The first gap of a non-separable two-dimensional optical lattice, without searching the zone

An atom in the infinite continuum has H = −(∂x² + ∂y²) + V, of period 2π in each coordinate, with

V = −0.5 C₁ − 0.5 C₂ − 0.2 C₃ − 0.3 C₄ + 0.2 C₅
C₁ = cos x
C₂ = cos y
C₃ = cos x cos y
C₄ = cos 2y
C₅ = cos x cos 2y

All quantities are dimensionless, and Eₙ(k) is the nth Bloch level. Bound Δ = min E₂(k) − max E₁(k).

Bounds are rounded outwards (lower ones down, upper ones up). Percentages and bounds on Δ come from the printed numbers.

First compare with separable potentials. For factors in [−1, 1], a product falls short of 1 by at most the sum of their shortfalls, and is at most the mean of their squares. Both bounds are exact at the origin:

−1 + cos x + cos y ≤ C₃ ≤ 1/2 + (1/4) cos 2x + (1/4) cos 2y
−1 + cos x + cos 2y ≤ C₅ ≤ 1/2 + (1/4) cos 2x + (1/4) cos 4y
V ≥ V₋ = −0.3 − 0.3 cos x − 0.05 cos 2x − 0.5 cos y − 0.15 cos 2y
V ≤ V₊ = 0.3 − 0.7 cos x + 0.05 cos 2x − 0.7 cos y − 0.3 cos 2y + 0.05 cos 4y

Their bands are sums of one-dimensional bands, whose edges are periodic or antiperiodic levels. Leaving out the constants:

axis | V₋: band 1 starts above | V₋: band 2 starts above | V₊: band 1 ends below
x | −0.046 | 0.391 | −0.144
y | −0.128 | 0.480 | −0.208

So E₁ ≤ 0.3 − 0.144 − 0.208 = −0.052 and, exciting along x, E₂ ≥ −0.3 + 0.391 − 0.128 = −0.037. That proves Δ ≥ 0.015.

Next put walls at x, y = ±π. Every Bloch state is allowed by free (Neumann) walls, and every state within hard (Dirichlet) walls obeys any Bloch condition. So at all k, E₂ is at least the second free level N₂, and E₁ at most the first hard level D₁. The box's states separate by parity. Term by term V ≥ −(0.5×1 + 0.5×1 + 0.2×1 + 0.3×1 + 0.2×1) = −1.7, and subdividing the cell proves V ≥ v = −1.31.

The factor cosⁿ(x/2) vanishes on the walls, and has ⟨−∂x²⟩ = n²/(8n − 4) and ⟨cos hx⟩ = n!²/[(n − h)!(n + h)!]. The product with n = 2 and 2 has kinetic energy 1/3 + 1/3, and ⟨C₁⟩ = 2/3, ⟨C₂⟩ = 2/3, ⟨C₃⟩ = 4/9, ⟨C₄⟩ = 1/6 and ⟨C₅⟩ = 1/9. So D₁ ≤ −0.116, which with the bound from V₋ gives Δ ≥ 0.079.

N₂ is the least of the second all-even free level and the other parities' lowest ones. To see how one is bounded, take the lowest that is odd only in x.

function | kinetic energy t | mean square
f₁ = sin(x/2) | 0.25 | 1/2
f₂ = sin(x/2) cos y | 1.25 | 1/4
f₃ = sin(3x/2) | 2.25 | 1/2
f₄ = sin(3x/2) cos y | 3.25 | 1/4
f₅ = sin(x/2) cos 2y | 4.25 | 1/4
f₆ = sin(3x/2) cos 2y | 6.25 | 1/4
f₇ = sin(x/2) cos 3y | 9.25 | 1/4
f₈ = sin(3x/2) cos 3y | 11.25 | 1/4

C₁f₁ = −(1/2) f₁ + (1/2) f₃
C₂f₁ = f₂
C₃f₁ = −(1/2) f₂ + (1/2) f₄
C₄f₁ = f₅
C₅f₁ = −(1/2) f₅ + (1/2) f₆
Vf₁ = 0.25 f₁ − 0.4 f₂ − 0.25 f₃ − 0.1 f₄ − 0.4 f₅ + 0.1 f₆
C₁f₂ = −(1/2) f₂ + (1/2) f₄
C₂f₂ = (1/2) f₁ + (1/2) f₅
C₃f₂ = −(1/4) f₁ + (1/4) f₃ − (1/4) f₅ + (1/4) f₆
C₄f₂ = (1/2) f₂ + (1/2) f₇
C₅f₂ = −(1/4) f₂ + (1/4) f₄ − (1/4) f₇ + (1/4) f₈
Vf₂ = −0.2 f₁ + 0.05 f₂ − 0.05 f₃ − 0.2 f₄ − 0.2 f₅ − 0.05 f₆ − 0.2 f₇ + 0.05 f₈

Orthogonal to f₁ and f₂, H ≥ t + v ≥ 2.25 − 1.31 = 0.94. So E = 0.25 is a lower bound if the Schur complement of H − E on f₁ and f₂ is nonnegative. Each other function lowers that by at most the product of its couplings over t + v − E, which leaves 1/2 × [[a, b], [b, c]], with
a = 0.25 − 0.0625/0.69 − 0.005/1.69 − 0.08/2.69 − 0.005/4.69 ≥ 0.125
c = 0.525 − 0.0025/0.69 − 0.02/1.69 − 0.02/2.69 − 0.00125/4.69 − 0.02/7.69 − 0.00125/9.69 ≥ 0.499
|b| = |−0.2 − 0.0125/0.69 − 0.01/1.69 − 0.04/2.69 + 0.0025/4.69| ≤ 0.239
As a > 0 and ac ≥ b², this level is at least 0.25. That is above the −0.037 from V₋.

In large bases of sines and cosines, Ritz's method and a Schur complement, with V ≥ −1.31 on the omitted functions, give:

walls | first function | its energy | lowest level | second level
free | 1 | 0 | [−0.294, −0.293] | [0.884, 0.885]
free | sin(y/2) | 0.5 | [0.398, 0.399] | –
free | sin(x/2) | 0.5 | [0.33689, 0.33690] | –
free | sin(x/2) sin(y/2) | 0.95 | [0.917, 0.918] | –
hard | cos(x/2) cos(y/2) | −0.05 | [−0.15920, −0.15919] | –

So N₂ ≥ 0.33689, from the sin(x/2) level, D₁ ≤ −0.15919, and Δ ≥ 0.49608. Conversely, E₂ ≤ 0.33690 at k = (1/2, 0) and E₁ ≥ −0.15920 at (1/2, 1/2), so Δ ≤ 0.49610. Reflected in the walls, a box's states are Bloch states, and here the walls lose nothing within the precision. Smaller bases, with at least one function for each level, fall short of that upper bound on Δ as follows.

kinetic energy up to | free functions | N₂ ≥ | D₁ ≤ | Δ ≥ | relative shortfall | time
1 | 6 | −0.20 | −0.04 | −0.16 | 132% | 8 ms
2.5 | 13 | 0.314 | −0.153 | 0.467 | 5.9% | 16 ms
5 | 22 | 0.3366 | −0.1557 | 0.4923 | 0.77% | 9 ms
10 | 39 | 0.33689 | −0.15915 | 0.49604 | 0.012% | 8 ms

Moving one pair of walls to 0 and 2π gives N₂ ≥ −0.22 and D₁ ≤ 0.421 for x; N₂ ≥ −0.231 and D₁ ≤ 0.499 for y. Each of these fails to separate the bands.